The C4–C5 spin correlation in the pentadienyl anion from energy bounds alone

The pentadienyl anion, C₅H₇⁻, is the planar all-trans zigzag CH₂–CH–CH–CH–CH₂, numbered 1 to 5 in that order. Its chain bonds lie in the yz plane at ±30° to +y, with the even atoms towards +z, and all its angles are 120°. Its bonds, and their symmetric copies, are C1–C2 = 1.39, C2–C3 = 1.43 and C–H = 1.09 Å. Ĥ is the Coulomb Hamiltonian of 6 π electrons (32 more are frozen) in 5 orbitals: π₁² π₂² π₃² of Hartree–Fock (RHF) in cc-pVDZ, and the 2 virtual π combinations closest to the STO-3G space. Its rounded integrals define a finite-basis problem, not the continuum one. Energies are in mEh, with totals counted from E(RHF) = −193.325 Eh. The Fock levels are π₁ −247 (31% on C3), π₂ −162 (29% each on C1 and C5), π₃ −9 (39% on C3), π₄ 455 (29% each on C2 and C4) and π₅ 594 (30% on C3). Percentages are uncertified weights of orbitals on atoms and, below, of vectors in excitations i → a of the RHF determinant (only the largest are listed).

ψ is the lowest of 28 ¹A₁ states (in C₂v), and A is the C4–C5 spin correlation, the scalar product of the π spins on the two atoms, averaged over its C₂v images. Operators are projected on these states. Atomic orbitals are the valence STO-3G functions, projected on the active orbitals and Löwdin-orthogonalized. Enclose ⟨A⟩ in ψ from the concavity of the lowest energy of Ĥ + λA, using a sharp floor under the second level and these trial states, found anew at each λ in fixed orbitals: Ritz vectors in the Hartree–Fock determinant's Krylov spaces. Bounds are rounded outwards. Widths are taken from the printed bounds; other table entries, intermediate steps and diagnostics use unrounded values.

As exceptions, the worked example's bounds on ⟨A⟩, its δ, each λ* and ratios quoted in the text come from the printed numbers. The Ritz bound U is rounded up, and Temple's L down.

The RHF value is −0.237. A's spectrum lies between A₋ = −0.75 and A₊ = 0.25. With ψ as a trial state, the lowest ¹A₁ level of Ĥ + λ(A + 0.24) obeys E₀(λ) ≤ E₀(0) + λ(⟨A⟩ + 0.24). So ⟨A⟩ is enclosed by a Ritz bound U ≥ E₀(0) and Temple's L = E − σ²/(β − E) ≤ E₀(±λ), where E and σ are a trial state's mean energy and spread. β is the second level (at λ = 0, 49% π₃ → π₅) rounded down, and is proved by an untimed Cholesky factorization after lifting the lowest state. λ is in mEh.

Krylov 4 (4 functions) has U = −37.416. At λ = 50, L = −41.0555 − 10.815²/(304 + 41.0555) ≈ −41.395, so ⟨A⟩ ≥ −0.24 + (−41.395 + 37.416)/50 ≈ −0.320. At λ = −50, L = −34.3495 − 10.087²/(281 + 34.3495) ≈ −34.673, so ⟨A⟩ ≤ −0.24 + (−37.416 + 34.673)/50 ≈ −0.294.
λ | E | σ | β | L | ⟨A⟩
−200 | −28.591 | 14.6 | 238 | −29.390 | ≤ −0.280
−100 | −31.853 | 11.0 | 267 | −32.258 | ≤ −0.291
−50 | −34.350 | 10.1 | 281 | −34.673 | ≤ −0.294
−20 | −36.121 | 9.96 | 289 | −36.427 | ≤ −0.289
−10 | −36.757 | 9.99 | 291 | −37.062 | ≤ −0.275
0 | −37.416 | 10.1 | 293 | −37.722 | –
10 | −38.098 | 10.1 | 296 | −38.407 | ≥ −0.340
20 | −38.803 | 10.3 | 298 | −39.117 | ≥ −0.326
50 | −41.055 | 10.8 | 304 | −41.395 | ≥ −0.320
100 | −45.275 | 12.1 | 312 | −45.688 | ≥ −0.323
200 | −55.483 | 15.6 | 316 | −56.137 | ≥ −0.334

Summed over excited states, the uncertified curvature −E₀″(0) is χ = 2×0.116²/331 (49% π₃ → π₅) + 2×0.130²/405 (45% π₂ → π₄) + 2×0.0957²/804 (45% π₂ π₃ → π₄ π₅) + 2×0.120²/832 (21% π₂ π₃ → π₄ π₅) + … ≈ 0.000239. If the uncertainty δ = U − L(0) = 0.306 and χ stayed constant, ±λ would give a width of 2δ/λ + χλ, which is least, 0.024, at λ* = √(0.612/0.000239) ≈ 51. Of the actual 0.026, rounding aside, about 48% comes from curvature, 29% from the errors of L and the rest from the error of U.

For each trial space, trying round λ in a range set by λ*, the excitation gap and A's spread, and with the width in units of 0.0705, the distance from RHF's −0.2365 to the uncertified true −0.3070:
trial | dimension | ms each | δ | λ* | best λ tried | lower | upper | width
RHF | 1 | <0.1 | 110 | 960 | ±500 | A₋ | 0.02 | 11
Krylov 2 | 2 | 0.2 | 7.7 | 250 | ±200 | −0.39 | −0.24 | 2.1
Krylov 4 | 4 | 0.3 | 0.31 | 51 | ±50 | −0.320 | −0.294 | 0.37
Krylov 6 | 6 | 0.4 | 0.0077 | 8.0 | ±10 | −0.3090 | −0.3049 | 0.058
Krylov 8 | 8 | 0.5 | 0.00034 | 1.7 | ±2 | −0.30739 | −0.30655 | 0.012

From Krylov 4 to Krylov 8, δ shrinks 910-fold and the width 31-fold. The RHF value, −0.236535, is first excluded by Krylov 2, and Krylov 8 proves that correlation in this space lowers ⟨A⟩ by 0.07001 to 0.07086. ⟨A⟩ is negative, as Krylov 2 is the first to prove. Since separable states of two orbitals cannot go below −1/4, these two are entangled.

Varying C1–C2, with new orbitals but λ kept near its best value above, Krylov 8 gives:
C1–C2 | RHF value | β − U | δ | λ | lower | upper
1.20 Å | −0.27 | 411 | 4.0×10⁻⁵ | ±1 | −0.33850 | −0.33822
1.39 Å | −0.237 | 331 | 0.00034 | ±2 | −0.30739 | −0.30655
1.50 Å | −0.218 | 292 | 0.0011 | ±2 | −0.2899 | −0.2882
1.70 Å | −0.188 | 241 | 0.0034 | ±5 | −0.2586 | −0.2557

So ⟨A⟩ rises at each step from 1.20 Å to 1.70 Å.